Sturmian bounds for HeH₄⁵⁺ as a piece of the face-centred cubic lattice

Nuclei 1–5, of charges 1, 1, 1, 2, 1, are fixed at (0,0,0), (1,1,0), (1,1,2), (2,1,1) and (3,2,1), in units of 0.8/√2. An electron in ℝ³, at distances r₁, …, r₅ from them, has H = −½Δ − 1/r₁ − 1/r₂ − 1/r₃ − 2/r₄ − 1/r₅ in atomic units. We enclose its ground energy E.

Bounds are rounded outwards (lower ones down, upper ones up), and the ratios Mv/v up for E's lower bound and down for its upper one. Gaps and percentages of −E come from the printed bounds.

The point group is C₁, and no two sites are equivalent. The table gives the distances Rᵢⱼ, the potential of the other charges Zⱼ, and ⟨H⟩ (rounded up) in each nucleus's own 1s orbital. Distances, overlaps and matrices are shown rounded, but used unrounded.
site | to 1 | to 2 | to 3 | to 4 | to 5 | Σ Zⱼ/Rᵢⱼ | 1s energy
1 | 0 | 0.8 | 1.39 | 1.39 | 2.12 | 3.89 | −3.58
2 | 0.8 | 0 | 1.13 | 0.8 | 1.39 | 5.36 | −4.18
3 | 1.39 | 1.13 | 0 | 0.8 | 1.39 | 4.83 | −4.00
4 | 1.39 | 0.8 | 0.8 | 0 | 0.8 | 4.47 | −6.06
5 | 2.12 | 1.39 | 1.39 | 0.8 | 0 | 4.42 | −3.77
Site 4 gives E ≤ −6.06, and merging all 6 units of charge gives E ≥ −18.

In the inner product of −½Δ + k²/2, k/rᵢ = Σₙ Pᵢₙ/n, where Pᵢₙ projects on the n² Sturmians of shell n about site i (hydrogen orbitals, all with exponent k). So H ≥ −k²/2 exactly when K = Σ ZᵢPᵢₙ/n is at most k (Birman–Schwinger). Past shell N, replacing 1/n by 1/(N+1) raises K and gives a lower bound on E, while replacing it by 0 gives an upper bound. As Σₙ Pᵢₙ = 1, either leaves a finite matrix.

For N = 1, K ≤ 3 + ½Σ ZᵢPᵢ₁, and that sum's nonzero eigenvalues are those of Mᵢⱼ = S(Rᵢⱼ)Zⱼ, with the overlap S(R) = (1+kR)e^(−kR). For a positive v, the top one lies between the least and greatest (Mv)ᵢ/vᵢ (Collatz–Wielandt). At k = 4.1, S(0.8) = 0.161, S(1.13) = 0.055, S(1.39) = 0.023 and S(2.12) = 0.0016. Here are M and a v:
M | 1 | 2 | 3 | 4 | 5 | v | Mv/v
1 | 1 | 0.161 | 0.023 | 0.046 | 0.002 | 1 | 1.599
2 | 0.161 | 1 | 0.055 | 0.322 | 0.023 | 2 | 1.964
3 | 0.023 | 0.055 | 1 | 0.322 | 0.023 | 2 | 1.894
4 | 0.023 | 0.161 | 0.161 | 2 | 0.161 | 5 | 2.198
5 | 0.002 | 0.023 | 0.023 | 0.322 | 1 | 2 | 1.852
So K ≤ 3 + 2.198/2 ≤ 4.1, and E ≥ −8.405.
For the upper bound, K ≥ Σ ZᵢPᵢ₁. At k = 2.65, S(0.8) = 0.374, S(1.13) = 0.199, S(1.39) = 0.119 and S(2.12) = 0.024. Here are M and a v:
M | 1 | 2 | 3 | 4 | 5 | v | Mv/v
1 | 1 | 0.374 | 0.119 | 0.238 | 0.024 | 5 | 2.814
2 | 0.374 | 1 | 0.199 | 0.749 | 0.119 | 10 | 2.746
3 | 0.119 | 0.199 | 1 | 0.749 | 0.119 | 9 | 2.821
4 | 0.119 | 0.374 | 0.374 | 2 | 0.374 | 17 | 2.651
5 | 0.024 | 0.119 | 0.119 | 0.749 | 1 | 9 | 2.679
So K reaches 2.651 ≥ 2.65, and E ≤ −3.51125.

More shells, with k tuned, give these bounds in interval arithmetic.
N | functions | tail 6/(N+1) | lower | upper | gap/(−E) | time
1 | 5 | 3 | −8.31 | −3.57 | 75% | 20 ms
2 | 25 | 2 | −6.74 | −5.12 | 26% | 10 ms
3 | 70 | 3/2 | −6.47 | −5.96 | 8.1% | 20 ms
4 | 150 | 6/5 | −6.40 | −6.21 | 3.0% | 40 ms
6 | 455 | 6/7 | −6.363 | −6.309 | 0.85% | 0.2 s
8 | 1020 | 2/3 | −6.353 | −6.328 | 0.39% | 1.4 s
10 | 1925 | 6/11 | −6.349 | −6.334 | 0.24% | 6.2 s
From N = 6 to 10 the gap falls like N^−2.5. The upper bound passes site 4's −6.06 by N = 4. An uncertified Ritz calculation in 260 Gaussians gives −6.343.

A cut only misprices the weight beyond it. Here, uncertified, are the N = 10 trial state's weights ⟨Pᵢₙ⟩ in percent, the Gaussians' ⟨1/rᵢ⟩ = −∂E/∂Zᵢ, and the same derivative of the N = 2 lower bound.
site | n=1 | 2 | 3 | 4 | 5 | n>5 | ⟨1/rᵢ⟩ | at N=2
1 | 3.2 | 15.5 | 33.1 | 27.4 | 9.4 | 11.4 | 0.808 | 1.04
2 | 22.5 | 41.8 | 26.0 | 4.7 | 2.1 | 2.9 | 1.36 | 1.44
3 | 17.4 | 42.0 | 30.4 | 4.9 | 2.3 | 3.0 | 1.27 | 1.39
4 | 75.9 | 21.3 | 2.0 | 0.4 | 0.2 | 0.2 | 2.21 | 2.65
5 | 11.5 | 35.2 | 36.3 | 10.9 | 2.8 | 3.3 | 1.13 | 1.31
So ⟨−½Δ⟩ ≈ −6.343 + 0.808 + 1.36 + 1.27 + 2×2.21 + 1.13 ≈ 2.6. Cutting only some sites from 6 shells to 2 drops the lower bound from −6.363 to −6.527 for {1} (2.6% of −E), −6.420 for {5} (0.90%), −6.403 for {3} (0.63%), −6.402 for {2} (0.62%) and −6.370 for {4} (0.11%).

Changing the charge of {4}, at N = 6:
charge | E
0.5 | [−3.750, −3.735]
1 | [−4.477, −4.460]
1.5 | [−5.337, −5.310]
2 | [−6.363, −6.309]
2.5 | [−7.59, −7.48]
3 | [−9.03, −8.84]
E is concave in it, with slope −⟨1/r₄⟩. So the chords from 2 to 1.5 and 2.5 prove 1.9 ≤ ⟨1/r₄⟩ ≤ 2.57.